Testing six moments of two qubits

X, Y, Z are Pauli matrices. Does any state have these means?
  (a) ⟨X₁⟩ = −1, ⟨X₂⟩ = 0.8, ⟨Z₁⟩ = 0, ⟨Z₂⟩ = −0.6, ⟨X₁Z₂⟩ = 0.6, ⟨Y₁Y₂⟩ = 0
  (b) ⟨X₁⟩ = −0.6, ⟨X₂⟩ = −1, ⟨Z₁⟩ = −0.6, ⟨Z₂⟩ = 0, ⟨X₁Z₂⟩ = −0.2, ⟨Y₁Y₂⟩ = 0
  (c) ⟨X₁⟩ = 1, ⟨X₂⟩ = 0.5, ⟨Z₁⟩ = 0, ⟨Z₂⟩ = −0.8, ⟨X₁Z₂⟩ = −0.6, ⟨Y₁Y₂⟩ = 0
  (d) ⟨X₁⟩ = 0, ⟨X₂⟩ = 0.4, ⟨Z₁⟩ = 0.6, ⟨Z₂⟩ = 0, ⟨X₁Z₂⟩ = −0.8, ⟨Y₁Y₂⟩ = −0.8

(a) For A = x₁·Z₁ + x₂·Z₁X₂ + x₃·X₁Z₂ + x₄·Z₁Z₂ + x₅·iY₁Z₂ with real x, every state has ⟨A†A⟩ = xᵀMx ≥ 0. Here Mᵢⱼ is the real part of ⟨Oᵢ†Oⱼ⟩, for the operators O in A:
  M₁₁ = 1; M₁₂ = ⟨X₂⟩; M₁₃ = 0; M₁₄ = ⟨Z₂⟩; M₁₅ = ⟨X₁Z₂⟩
  M₂₂ = 1; M₂₃ = ⟨Y₁Y₂⟩; M₂₄ = 0; M₂₅ = 0
  M₃₃ = 1; M₃₄ = 0; M₃₅ = −⟨Z₁⟩
  M₄₄ = 1; M₄₅ = ⟨X₁⟩
  M₅₅ = 1
With the given numbers, M = [[1, 0.8, 0, −0.6, 0.6], [0.8, 1, 0, 0, 0], [0, 0, 1, 0, 0], [−0.6, 0, 0, 1, −1], [0.6, 0, 0, −1, 1]]. No principal 2 × 2 minor is negative. Completing squares,
  5xᵀMx = 5x₃² + (1/5)(4x₁ + 5x₂)² + (1/5)(3x₁ − 5x₄ + 5x₅)².

No square has a negative coefficient, which proves nothing by itself. But the means are those of |↑↑⟩ + 2|↑↓⟩ − |↓↑⟩ − 2|↓↓⟩ (with Z = 1 on ↑), of squared norm 10.

(b) With the given numbers, M = [[1, −1, 0, 0, −0.2], [−1, 1, 0, 0, 0], [0, 0, 1, 0, 0.6], [0, 0, 0, 1, −0.6], [−0.2, 0, 0.6, −0.6, 1]]. Completing squares,
  5xᵀMx = 5(−x₁ + x₂)² + (1/5)(5x₃ + 3x₅)² + (1/5)(5x₄ − 3x₅)² + (1/35)(−5x₁ + 7x₅)² − (5/7)x₁².

The squared forms are independent, so a negative coefficient makes xᵀMx negative for some x, and no state has these means. For example, A = 2Z₁ + 2Z₁X₂ − X₁Z₂ + Z₁Z₂ + iY₁Z₂ demands 11 + 8⟨X₂⟩ + 4⟨Z₂⟩ + 4⟨X₁Z₂⟩ − 4⟨Y₁Y₂⟩ + 2⟨Z₁⟩ + 2⟨X₁⟩ ≥ 0, but 11 + 8·(−1) + 4·(−0.2) + 2·(−0.6) + 2·(−0.6) = −0.2.

(c) With the given numbers, M = [[1, 0.5, 0, −0.8, −0.6], [0.5, 1, 0, 0, 0], [0, 0, 1, 0, 0], [−0.8, 0, 0, 1, 1], [−0.6, 0, 0, 1, 1]]. Completing squares,
  10xᵀMx = 10x₃² + (5/2)(x₁ + 2x₂)² + (2/5)(−4x₁ + 5x₄ + 5x₅)² + (1/110)(11x₁ + 20x₅)² − (40/11)x₅².

No state has these means: A = Z₁ − Z₁X₂ + 3Z₁Z₂ − 2iY₁Z₂ demands 15 − 2⟨X₂⟩ + 6⟨Z₂⟩ − 4⟨X₁Z₂⟩ − 12⟨X₁⟩ ≥ 0, but 15 − 2·0.5 + 6·(−0.8) − 4·(−0.6) − 12 = −0.4.

(d) With the given numbers, M = [[1, 0.4, 0, 0, −0.8], [0.4, 1, −0.8, 0, 0], [0, −0.8, 1, 0, −0.6], [0, 0, 0, 1, 0], [−0.8, 0, −0.6, 0, 1]]. Completing squares,
  5xᵀMx = 5x₄² + (1/5)(5x₁ + 2x₂ − 4x₅)² + (1/5)(−4x₂ + 5x₃ − 3x₅)² + (1/25)(5x₂ − 4x₅)² − (16/25)x₅².

No state has these means: A = Z₁ + Z₁X₂ + 2X₁Z₂ + 2iY₁Z₂ demands 10 + 2⟨X₂⟩ + 4⟨X₁Z₂⟩ + 4⟨Y₁Y₂⟩ − 8⟨Z₁⟩ ≥ 0, but 10 + 2·0.4 + 4·(−0.8) + 4·(−0.8) − 8·0.6 = −0.4.